Gap of a frustration-free condensate with 3 modes

N bosons with annihilators a, b, c have the Hamiltonian H/N, where H = B₁†B₁ + B₂†B₂ + B₃†B₃ and
B₁ = 4a² − c²
B₂ = 2ac − c²
B₃ = 2b² − bc
Bound the least nonzero level Δ as N → ∞.

All bounds are rounded outwards (lower ones down, upper ones up). The percentage width comes from the printed bounds.

H is a sum of positive terms hᵢⱼ, one for each pair of particles. On monomials in the creation operators it acts by differentiation, and is an integer matrix. Two particles: H = [[32,0,−8], [0,4,−4], [−8,−2,4]] on a²,ac,c²; H = [[8,−2], [−4,1]] on b²,bc; and H = 0 on any other pair. So a pair term has norm at most 34.143.

Upper bounds. A condensate φ on which every B vanishes has zero energy. Move one boson to an eigenvector of the weighted sum of ∇B∇Bᵀ/|φ|². That state is an eigenstate of H/N up to an error of order 1/√N, so each nonzero eigenvalue x is at least Δ. For example, by amplitudes a:b:c,
1:0:2 has [[80,0,−40], [0,4,0], [−40,0,20]]/5, x(5x − 4)(x − 20) = 0, so Δ ≤ 4/5.
1:1:2 has [[80,0,−40], [0,4,−2], [−40,−2,21]]/6, x(6x² − 105x + 80) = 0, so Δ ≤ 0.7984.

Lower bounds. H² sums products of pair terms that coincide (≥ 0), share one particle (T) or are disjoint (R ≥ 0). If T + tR ≥ κH for n particles and some fixed t, averaging over the n-subsets of N particles gives T + tR(n − 3)/(N − 3) ≥ κH(N − 2)/(n − 2). For large N the left side is at most H², so Δ ≥ κ/(n − 2). For n = 3, κ is the least generalized eigenvalue away from the zero mode. On the classes of connected states on which H acts:
a³,a²c,ac²,c³: H = [[96,0,−8,0], [0,40,−4,−24], [−24,−4,12,−12], [0,−8,−4,12]], T = [[6144,0,−576,96], [0,672,−112,−336], [−1728,−112,264,−96], [96,−112,−32,120]], 3κ³ − 270κ² + 5400κ − 28000 = 0, κ = 8.342
a²b,ab²,abc,b³,b²c,bc²: H = [[32,0,0,0,0,−8], [0,8,−2,0,0,0], [0,−4,5,0,0,−4], [0,0,0,24,−4,0], [0,0,0,−12,10,−4], [−8,0,−2,0,−4,6]], T = [[0,0,0,0,32,−16], [0,0,−8,0,0,8], [0,−16,8,0,16,−12], [0,0,0,408,−100,16], [32,0,8,−300,74,−28], [−16,8,−6,48,−28,18]], κ⁵ − 18κ⁴ − 11κ³ + 208κ² + 12κ − 272 = 0, κ = −3.164
That proves nothing.
For n = 4, t = 1, κ is the least generalized eigenvalue away from the zero mode. On the classes of connected states on which H acts:
a⁴,a³c,a²c²,ac³,c⁴: H = [[192,0,−8,0,0], [0,108,−4,−24,0], [−48,−6,52,−12,−48], [0,−24,−8,24,−24], [0,0,−8,−6,24]], T + R = [[30720,0,−1664,96,384], [0,8928,−480,−2256,768], [−9984,−720,2320,−432,−1632], [384,−2256,−288,1056,−576], [384,192,−272,−144,576]], κ = 21.02
the 10 states connected to a³b: κ = −0.7441
That proves nothing.

Lower bounds on Δ as n grows. Knabe's version uses only the n-particle gap ε and the pair term's norm, and the other columns are κ/(n − 2):
n | largest matrix | gap ε of H ≥ | Knabe (ε − 34.143)/(n − 2) | t = 0 | t = 1 | t = 100 | seconds
3 | 6 | 4.295 | none | fails (≈ −3.2) | fails (≈ −3.2) | fails (≈ −3.2) | 0.01
4 | 10 | 8.541 | none | fails (≈ −1.2) | fails (≈ −0.37) | fails (≈ −0.26) | 0.01
5 | 15 | 8.884 | none | fails (≈ −0.21) | fails (≈ −0.11) | none | 0.01
7 | 28 | 9.097 | none | fails (≈ −0.037) | none | 0.122 | 0.01
10 | 55 | 9.479 | none | none | 0.0531 | 0.242 | 0.03
15 | 120 | 10.39 | none | 0.0164 | 0.104 | 0.398 | 0.1
25 | 325 | 13.27 | none | 0.0259 | 0.185 | 0.606 | 0.9

So 0.606 ≤ Δ ≤ 0.7984, a width of 24% of the upper bound. A worst state (uncertified) at n = 25, t = 100 has mean composition 18:11:71%, against 17:17:67% (100% in all before rounding) for the best condensate above.